19 + 2 unequal charges on the sphere S³ with the Coulomb repulsion 1/r

21 classical particles lie on the unit sphere in ℝ⁴: 19 of kind A with charge q = 1 and 2 of kind B with charge q = 4. A pair at chord distance r has the energy qq′ times 1/r. Enclose the lowest total energy E₀.

Bounds are rounded outwards (lower ones down, upper ones up). Unless stated otherwise, gaps come from the printed bounds.

With t = x·y = 1 − r²/2, two unit charges have f(t) = 1/(2 − 2t)^(1/2). The zonal polynomials of S³ are P₁ = t, P₂ = (4t² − 1)/3, P₃ = 2t³ − t, P₄ = (16t⁴ − 12t² + 1)/5, … By the addition theorem, Σ_ij z_i z_j P_k(t_ij) ≥ 0 for any weights z.

First take z = q. Then any h = Σ c_k P_k ≤ f with c₁, c₂, … ≥ 0 gives E₀ ≥ [729c₀ − 51h(1)]/2, as Σq = 27 and Σq² = 51. That is the Delsarte–Yudin problem for M = 243/17 ≈ 14.294 equal particles. If their low multipoles vanished, a particle's partners would have Σ t^j = M⟨t^j⟩ − 1, with the uniform average ⟨t^j⟩, that is −1, 2.5735, −1, 0.7868, −1, … The best h of degree m touches f at the nodes t of their Gauss or Radau rule, with weights w, and proves 25.5 Σ w f. The table uses the unrounded t and w.
m | t (w) | f(t) | lower bound
1 | −0.075 (13.29) | 0.6819 | 231.1
2 | −1 (2.39), 0.128 (10.9) | 0.5000, 0.7572 | 240.98
3 | −0.603 (5.35), 0.281 (7.94) | 0.5584, 0.8337 | 245.05
4 | −1 (0.1), −0.586 (5.33), 0.284 (7.86) | 0.5000, 0.5614, 0.8358 | 245.11

A single h touches f at the same t for all pairs, whatever their charges. Instead give pairs of the kinds a and b their own h_ab = c_ab + Σ G_k[a, b] P_k ≤ f. If the matrices G_k are positive semidefinite, each multipole term T_k = ½ Σ_ij q_i q_j G_k[a_i, a_j] P_k(t_ij) is nonnegative, and E is a constant plus Σ_pairs qq′(f − h_ab) + Σ T_k. A certificate of degree 4, checked in interval arithmetic, is
h_AA = 0.79982 + 0.5121 P₁ + 0.3294 P₂ + 0.1764 P₃ + 0.0591 P₄
h_AB = 0.77234 + 0.4211 P₁ + 0.1983 P₂ + 0.0564 P₃ − 0.0022 P₄
h_BB = 0.74484 + 0.3463 P₁ + 0.1194 P₂ + 0.0181 P₃ + 0.0001 P₄
The G_k pass an exact positivity test, with determinants 1.5×10⁻⁵, 7.5×10⁻⁶, 1.2×10⁻⁵, 1.1×10⁻⁶. The constant is qq′c_ab for each pair, less ½q² Σ_k G_k[a, a] for each particle:
E₀ ≥ 171 × 0.79982 + 152 × 0.77234 + 16 × 0.74484 − 9.5 × 1.077 − 16 × 0.4839 = 248.10844.

Semidefinite programs give the best certificates. The middle columns are the dual optimum's nearest shell with at least 0.05 partners, as t (partners), and are uncertified.
degree | A around A | A around B | B around B | lower bound | seconds
1 | −0.007 (18) | −0.13 (19) | −0.267 (1) | 231.6 | 0.07
2 | 0.232 (14.6) | 0.033 (15.77) | −0.21 (1) | 241.95 | 0.1
4 | 0.489 (8.22) | 0.161 (12.3) | −0.199 (0.96) | 248.122 | 0.2
5 | 0.508 (7.52) | 0.205 (10.63) | −0.135 (1) | 248.509 | 0.2
6 | 0.508 (7.52) | 0.205 (10.63) | −0.135 (1) | 248.509 | 0.2
10 | 0.509 (7.45) | 0.208 (10.54) | −0.138 (1) | 248.524 | 0.5
18 | 0.509 (7.45) | 0.208 (10.54) | −0.138 (1) | 248.524 | 0.8

The best of 800 numerical descents has its nearest pairs in these ranges (up to four in a row).
pairs | t (partners) | energy of all such pairs
A around A | 0.62 to 0.45 (6.53), 0.36 (0.21), 0.28 to 0.24 (0.53), 0.14 to 0.01 (1.37) | 132.963
A around B | 0.24 to 0.17 (9), 0.08 (2), −0.5 to −0.59 (7), −1 (1) | 105.168
B around B | −0.15 (1) | 10.558
So 248.524 ≤ E₀ ≤ 248.689. Relative to the correlation energy (the 39.06 saved over random positions), the gap is 9.2% with a single h of degree 4, and with matrices 44% at degree 1, 17% at 2, 1.5% at 4, 0.46% at 5, 0.46% at 6, 0.42% at 10 and 0.42% at 18.

From unrounded values, the last gap comes from f − h on AA pairs (37%), T₅ (20%), f − h on AB pairs (12%), T₉ (11%) and other terms, each no larger (20% in all). In the degree-18 certificate, the top eigenvectors of G₁, G₂, …, times the charges, weight a B 3.23, 2.28, 1.09, −0.26, −1.34 times as much as an A, against the charge ratio 4.